Counting the bound states of a sech-type well in four-dimensional hyperbolic space

(a) A particle in four-dimensional hyperbolic space of curvature −1 has H = −∇² + V with V = −20 sech²r − sech⁴r (ħ²/2m = 1), where r is the distance from a fixed point. How many levels E₀ < E₁ < … lie below the continuum among radial states? Also enclose the highest of them.
(b) As in (a), with V = −20 sech²r − 10 sech⁴r.

Bounds are rounded outwards (lower ones down, upper ones up). Gaps and percentages come from the rounded numbers as printed.

(a) All levels below are those among radial states. Here ∇²ψ = ψ″ + 3ψ′ coth r, with weight sinh³r. Put y = sech²r ∈ (0, 1], so that y′ = −2y tanh r, tanh²r = 1 − y and V = −20y − y². The continuum starts at 9/4, which is also the min–max value of any level that doesn't exist.

The Pöschl–Teller potential V₀ = −30y has levels eₙ = 9/4 − (7/2 − 2n)² for n < 7/4, and a continuum from 9/4. Since
  V − V₀ = 10y − y² = y(10 − y) ≥ 0
min–max gives E₂ ≥ 9/4. So there are at most two levels among radial states.

Take φ = sech²r and the orthogonal χ = (y − 1/5)φ. Matrix elements are taken as (g, Hh) = ∫(g′h′ + Vgh). Averaging over the normalized φ², ⟨yⁿ⁺¹⟩/⟨yⁿ⟩ = (2n + 1)/(2n + 5), so ⟨y⟩ = 1/5, ⟨y²⟩ = 3/35, ⟨y³⟩ = 1/21 and ⟨y⁴⟩ = 1/33. Then
  (φ, Hφ) = ⟨4 − 24y − y²⟩ = 4 − 24/5 − 3/35 = −31/35
  (φ, Hχ) = ⟨−4/5 + 64y/5 − 139y²/5 − y³⟩ = −4/5 + 64/25 − 417/175 − 1/21 = −352/525
  (χ, Hχ) = ⟨4/25 − 104y/25 + 679y²/25 − 178y³/5 − y⁴⟩ = 4/25 − 104/125 + 291/125 − 178/105 − 1/33 = −2008/28875
  ‖χ‖² = ⟨1/25 − 2y/5 + y²⟩ = 1/25 − 2/25 + 3/35 = 8/175
The Ritz values solve (E + 31/35)(E + 251/165) = 15488/1575, so E₀ ≤ −278/231 − √((367/1155)² + 15488/1575) < −4.3553 and E₁ ≤ −278/231 + √((367/1155)² + 15488/1575) < 1.9485. That is below 9/4, so the count among radial states is exactly two.

The Pöschl–Teller potential V₀ = −210021y/10000 has levels eₙ = 9/4 − (261/100 − 2n)² for n < 261/200, and a continuum from 9/4. Since
  V − V₀ = 10021y/10000 − y² = y(10021/10000 − y) ≥ 0
min–max gives E₁ ≥ 18779/10000.

So 1.8779 ≤ E₁ ≤ 1.9485, a gap of 23% of its binding energy (0.306). Numerically (uncertified) E₁ ≈ 1.94401. On the same scale the lower bound misses it by 22%, and the upper by 1.5%.

(b) Put y = sech²r ∈ (0, 1], so that y′ = −2y tanh r, tanh²r = 1 − y and V = −20y − 10y².

The Pöschl–Teller potential V₀ = −30y has levels eₙ = 9/4 − (7/2 − 2n)² for n < 7/4, and a continuum from 9/4. Since
  V − V₀ = 10y − 10y² = 10y(1 − y) ≥ 0
min–max gives E₂ ≥ 9/4. So there are at most two levels among radial states.

Take φ = (sech r)^(5/2) and the orthogonal χ = (y − 1/3)φ. Averaging over the normalized φ², ⟨yⁿ⁺¹⟩/⟨yⁿ⟩ = (n + 1)/(n + 3), so ⟨y⟩ = 1/3, ⟨y²⟩ = 1/6, ⟨y³⟩ = 1/10 and ⟨y⁴⟩ = 1/15. Then
  (φ, Hφ) = ⟨25/4 − 105y/4 − 10y²⟩ = 25/4 − 35/4 − 5/3 = −25/6
  (φ, Hχ) = ⟨−25/12 + 20y − 335y²/12 − 10y³⟩ = −25/12 + 20/3 − 335/72 − 1 = −77/72
  (χ, Hχ) = ⟨25/36 − 125y/12 + 1439y²/36 − 403y³/12 − 10y⁴⟩ = 25/36 − 125/36 + 1439/216 − 403/120 − 2/3 = −19/135
  ‖χ‖² = ⟨1/9 − 2y/3 + y²⟩ = 1/9 − 2/9 + 1/6 = 1/18
The Ritz values solve (E + 25/6)(E + 38/15) = 5929/288, so E₀ ≤ −67/20 − √((49/60)² + 5929/288) < −7.960 and E₁ ≤ −67/20 + √((49/60)² + 5929/288) = 7√694/40 − 67/20 < 1.261. That is below 9/4, so the count among radial states is exactly two.

With the same comparison to V₀ = −30y, min–max gives E₁ ≥ 0.

So 0.000 ≤ E₁ ≤ 1.261, a gap of 121% of its binding energy (1.04). Numerically (uncertified) E₁ ≈ 1.2121. On the same scale the lower bound misses it by 117%, and the upper by 4.7%.